The lowest band of a two-dimensional electron in a reversing magnetic field

H = −∂²/∂x² + (−i∂/∂y − A(x))² acts in the continuum plane. The field B = A′ is −2 for x < 0, 0.5 for 0 < x < 1.5 and 1 for x > 1.5, and A(0) = 0. Enclose E, the bottom of the spectrum.

Bounds are rounded outwards (lower ones down, upper ones up), and the least values of G and the parabolas' minima are rounded down. Gaps come from the printed numbers.

Here A = −2x, ½x and x − 0.75 in turn. For ψ = e^(iky)f(x), the potential for f is (A − k)², with lowest level E(k). The commutator of the two velocities gives H ≥ −B ≥ −1. Dropping the field altogether gives 0.

From above, take f = 21 + 8x − 4x² on −1.5 < x < 3.5, and 0 elsewhere.
x | ∫f² | ∫f′² | ∫Af² | ∫A²f²
−1.5 to 0 | 1359/5 | 312 | 4563/20 | 10287/35
0 to 1.5 | 4329/5 | 24 | 27027/80 | 95337/560
1.5 to 3.5 | 7936/15 | 992/3 | 10624/15 | 109232/105
The best k is ⟨A⟩ ≈ 0.76455, with energy 0.4000 + 0.9027 − 0.5845, so E ≤ 0.719.

At k = 0.7, for any continuous F, expanding ∫(f′ + Ff)² ≥ 0 bounds E(k) by the least of G = F′ − F² + (A − 0.7)².
x | F | G | least
below −0.5 | −0.18 + 1.4x | 1.8576 + 3.304x + 2.04x² | 0.519
−0.5 to −0.25 | −0.28 + 1.2x | 1.6116 + 3.472x + 2.56x² | 0.515
−0.25 to 0 | −0.37 + 0.84x | 1.1931 + 3.4216x + 3.2944x² | 0.543
0 to 0.25 | −0.37 + 0.28x | 0.6331 − 0.4928x + 0.1716x² | 0.520
0.25 to 0.5 | −0.39 + 0.36x | 0.6979 − 0.4192x + 0.1204x² | 0.518
0.5 to 0.75 | −0.43 + 0.44x | 0.7451 − 0.3216x + 0.0564x² | 0.535
0.75 to 1 | −0.46 + 0.48x | 0.7584 − 0.2584x + 0.0196x² | 0.519
1 to 1.25 | −0.54 + 0.56x | 0.7584 − 0.0952x − 0.0636x² | 0.540
1.25 to 1.5 | −0.64 + 0.64x | 0.7204 + 0.1192x − 0.1596x² | 0.540
1.5 to 1.75 | −0.7 + 0.68x | 2.2925 − 1.948x + 0.5376x² | 0.529
1.75 to 2 | −0.7 + 0.68x | 2.2925 − 1.948x + 0.5376x² | 0.527
2 to 2.25 | −0.7 + 0.68x | 2.2925 − 1.948x + 0.5376x² | 0.546
2.25 to 2.5 | −0.43 + 0.56x | 2.4776 − 2.4184x + 0.6864x² | 0.511
above 2.5 | −1.53 + x | 0.7616 + 0.16x | 1.161
So E(0.7) ≥ 0.511, against an uncertified estimate of 0.614.

Outside −4 ≤ k ≤ 4.75, |A − k| ≥ 4 for 0 ≤ x ≤ 1.5. Any zero of A − k then has 2.5 magnetic lengths of uniform field on each side. Cut out with Neumann ends, that oscillator starts above 0.98|B|, and the potential is higher everywhere else, so E(k) ≥ 0.98. In between, E(k) − k² is a minimum of functions linear in k, so it's concave and lies above its chords. Fine step potentials bound E(k) at each node:
k | E(k) ≥ | parabola below E back to the last node (rounded) | its minimum
−4 | 19.841 | – | –
0 | 0.930 | k² − 0.7278k + 0.9300 | 0.930 at 0
0.6 | 0.615 | k² − 1.1250k + 0.9300 | 0.613 at 0.56
0.7 | 0.613 | k² − 1.3200k + 1.0470 | 0.611 at 0.66
1 | 0.675 | k² − 1.4933k + 1.1683 | 0.610 at 0.75
1.8 | 0.948 | k² − 2.4588k + 2.1338 | 0.622 at 1.23
2.8 | 0.998 | k² − 4.5500k + 5.8980 | 0.722 at 2.28
3.8 | 0.999 | k² − 6.5990k + 11.6352 | 0.748 at 3.30
4.75 | 0.999 | k² − 8.5500k + 19.0490 | 0.773 at 4.28
The weakest stretch, 0.7 to 1, gives E ≥ 0.610.

Finite elements at k = 0.662 give E ≤ 0.612698. Adding nodes where the bound is weakest, with each E(k) bounded to five places:
nodes | weakest k | lower | gap/max abs(B) | seconds
2 | 1.45 | −10 | 5.3 | 0.9
4 | 1.81 | 0.01 | 0.30 | 1
7 | 0.63 | 0.536 | 0.038 | 2
11 | 0.65 | 0.61254 | 7.9e-5 | 3
13 | 0.66 | 0.612633 | 3.3e-5 | 4
With 13 nodes, the parabolas stay above the unrounded upper bound outside [0.65, 0.7], so any minimizing k lies there.

At k = 0.662, ⟨x⟩ ≈ 0.87, ⟨(A − k)²⟩ ≈ 0.256 and E″ ≈ 1.3, and the regions hold 0.1641, 0.5980 and 0.2379 of the state (uncertified). The band dips at least 0.387 below the bulk Landau level 1.